Local energies for two electrons on a graph of five sites and five bonds

The bonds ⟨ij⟩ are 1–2, 2–3, 2–4, 2–5, 4–5. An up and a down electron hop with amplitude −t, and have energy U on the same site and V on bonded sites. Enclose the lowest eigenvalue E₀ for
  (a) t = 2 on 1–2, 2–3 and 3 elsewhere; U = −4; V = 1
  (b) t = 1; U = 12; V = 1
  (c) t = 3; U = −2; V = 0

Bounds are rounded outwards (lower ones down, upper ones up). Percentages come from the rounded numbers as printed.

(a) Let ψ depend on the particles' sites, in the order named. No off-diagonal element is positive, so by Perron–Frobenius some ground state is nonnegative and has every symmetry. Up to the site permutations (1 3) and (4 5), and exchanging the electrons, the amplitudes (with their weights) are ψ₁ on [1,1] (2), ψ₂ on [1,2] (4), ψ₃ on [1,3] (2), ψ₄ on [1,4] (8), ψ₅ on [2,2] (1), ψ₆ on [2,4] (4), ψ₇ on [4,4] (2), ψ₈ on [4,5] (2). The weight w counts the configurations that share an amplitude. H is symmetric for the squared norm Σ wψ², and ⟨H⟩ = Σ wψ(Hψ)/Σ wψ². On the amplitudes, H acts as
  (Hψ)₁ = −4ψ₁ − 4ψ₂
  (Hψ)₂ = −2ψ₁ + ψ₂ − 2ψ₃ − 6ψ₄ − 2ψ₅
  (Hψ)₃ = −4ψ₂
  (Hψ)₄ = −3ψ₂ − 3ψ₄ − 2ψ₆
  (Hψ)₅ = −8ψ₂ − 4ψ₅ − 12ψ₆
  (Hψ)₆ = −4ψ₄ − 3ψ₅ − 2ψ₆ − 3ψ₇ − 3ψ₈
  (Hψ)₇ = −6ψ₆ − 4ψ₇ − 6ψ₈
  (Hψ)₈ = −6ψ₆ − 6ψ₇ + ψ₈
The row sums are −8, −11, −4, −8, −24, −15, −16, −11, so E₀ ≥ −24 (Gershgorin).

For any positive ψ, the lowest level is a weighted average of the entry-by-entry ratios Hψ/ψ, as the overlap of ψ with that nonnegative ground state shows. So the least ratio is a lower bound (Barta), while ⟨H⟩ is an upper bound. ψ = (1, 2, 1, 2, 6, 4, 4, 3) gives Hψ = (−12, −26, −8, −20, −88, −55, −58, −45), with ratios of about −12, −13, −8, −10, −14.67, −13.75, −14.5, −15. The least gives E₀ ≥ −15, and ⟨H⟩ = (−24 − 208 − 16 − 320 − 528 − 880 − 464 − 270)/(2 + 16 + 2 + 32 + 36 + 64 + 32 + 18) = −1355/101 ≤ −13.4158.

ψ = (2, 5, 2, 4, 20, 13, 15, 12) gives Hψ = (−28, −67, −20, −53, −276, −183, −210, −156), with ratios of about −14, −13.4, −10, −13.25, −13.8, −14.08, −14, −13. The least gives E₀ ≥ −183/13 ≥ −14.0770, and ⟨H⟩ = (−112 − 1340 − 80 − 1696 − 5520 − 9516 − 6300 − 3744)/(8 + 100 + 8 + 128 + 400 + 676 + 450 + 288) = −674/49 ≤ −13.7551.

Hence −14.0770 ≤ E₀ ≤ −13.7551, a gap of 3.3% of the trial energy's depth below the best unsymmetrized configuration (at −4). Numerically (uncertified) E₀ ≈ −13.7692, so the lower bound has 96% of the slack.

(b) Now
  (Hψ)₁ = 12ψ₁ − 2ψ₂
  (Hψ)₂ = −ψ₁ + ψ₂ − ψ₃ − 2ψ₄ − ψ₅
  (Hψ)₃ = −2ψ₂
  (Hψ)₄ = −ψ₂ − ψ₄ − ψ₆
  (Hψ)₅ = −4ψ₂ + 12ψ₅ − 4ψ₆
  (Hψ)₆ = −2ψ₄ − ψ₅ − ψ₇ − ψ₈
  (Hψ)₇ = −2ψ₆ + 12ψ₇ − 2ψ₈
  (Hψ)₈ = −2ψ₆ − 2ψ₇ + ψ₈
The row sums are 10, −4, −2, −3, 4, −5, 8, −3, so E₀ ≥ −5.

ψ = (1, 5, 4, 5, 3, 6, 2, 4) gives Hψ = (2, −13, −10, −16, −8, −19, 4, −12), with ratios of about 2, −2.6, −2.5, −3.2, −2.67, −3.17, 2, −3. The least gives E₀ ≥ −16/5 = −3.2, and ⟨H⟩ = (4 − 260 − 80 − 640 − 24 − 456 + 16 − 96)/(2 + 100 + 32 + 200 + 9 + 144 + 8 + 32) = −1536/527 ≤ −2.9146.

ψ = (2, 9, 6, 11, 6, 13, 3, 8) gives Hψ = (6, −27, −18, −33, −16, −39, −6, −24), with ratios of about 3, −3, −3, −3, −2.67, −3, −2, −3. The least gives E₀ ≥ −3, and ⟨H⟩ = (24 − 972 − 216 − 2904 − 96 − 2028 − 36 − 384)/(8 + 324 + 72 + 968 + 36 + 676 + 18 + 128) = −3306/1115 ≤ −2.9650.

Hence −3 ≤ E₀ ≤ −2.9650, a gap of 1.2% of the trial energy's depth below the best unsymmetrized configuration (at 0). Numerically E₀ ≈ −2.9745, so the lower bound has 73% of the slack.

(c) Now
  (Hψ)₁ = −2ψ₁ − 6ψ₂
  (Hψ)₂ = −3ψ₁ − 3ψ₃ − 6ψ₄ − 3ψ₅
  (Hψ)₃ = −6ψ₂
  (Hψ)₄ = −3ψ₂ − 3ψ₄ − 3ψ₆
  (Hψ)₅ = −12ψ₂ − 2ψ₅ − 12ψ₆
  (Hψ)₆ = −6ψ₄ − 3ψ₅ − 3ψ₆ − 3ψ₇ − 3ψ₈
  (Hψ)₇ = −6ψ₆ − 2ψ₇ − 6ψ₈
  (Hψ)₈ = −6ψ₆ − 6ψ₇
The row sums are −8, −15, −6, −9, −26, −18, −14, −12, so E₀ ≥ −26.

ψ = (2, 3, 2, 2, 6, 4, 3, 3) gives Hψ = (−22, −42, −18, −27, −96, −60, −48, −42), with ratios −11, −14, −9, −13.5, −16, −15, −16, −14. The least gives E₀ ≥ −16, and ⟨H⟩ = (−88 − 504 − 72 − 432 − 576 − 960 − 288 − 252)/(8 + 36 + 8 + 32 + 36 + 64 + 18 + 18) = −793/55 ≤ −14.4181.

ψ = (3, 6, 3, 4, 15, 10, 9, 8) gives Hψ = (−42, −87, −36, −60, −222, −150, −126, −114), with ratios −14, −14.5, −12, −15, −14.8, −15, −14, −14.25. The least gives E₀ ≥ −15, and ⟨H⟩ = (−252 − 2088 − 216 − 1920 − 3330 − 6000 − 2268 − 1824)/(18 + 144 + 18 + 128 + 225 + 400 + 162 + 128) ≤ −14.6345.

Hence −15 ≤ E₀ ≤ −14.6345, a gap of 2.9% of the trial energy's depth below the best unsymmetrized configuration (at −2). Numerically E₀ ≈ −14.6544, so the lower bound has 95% of the slack.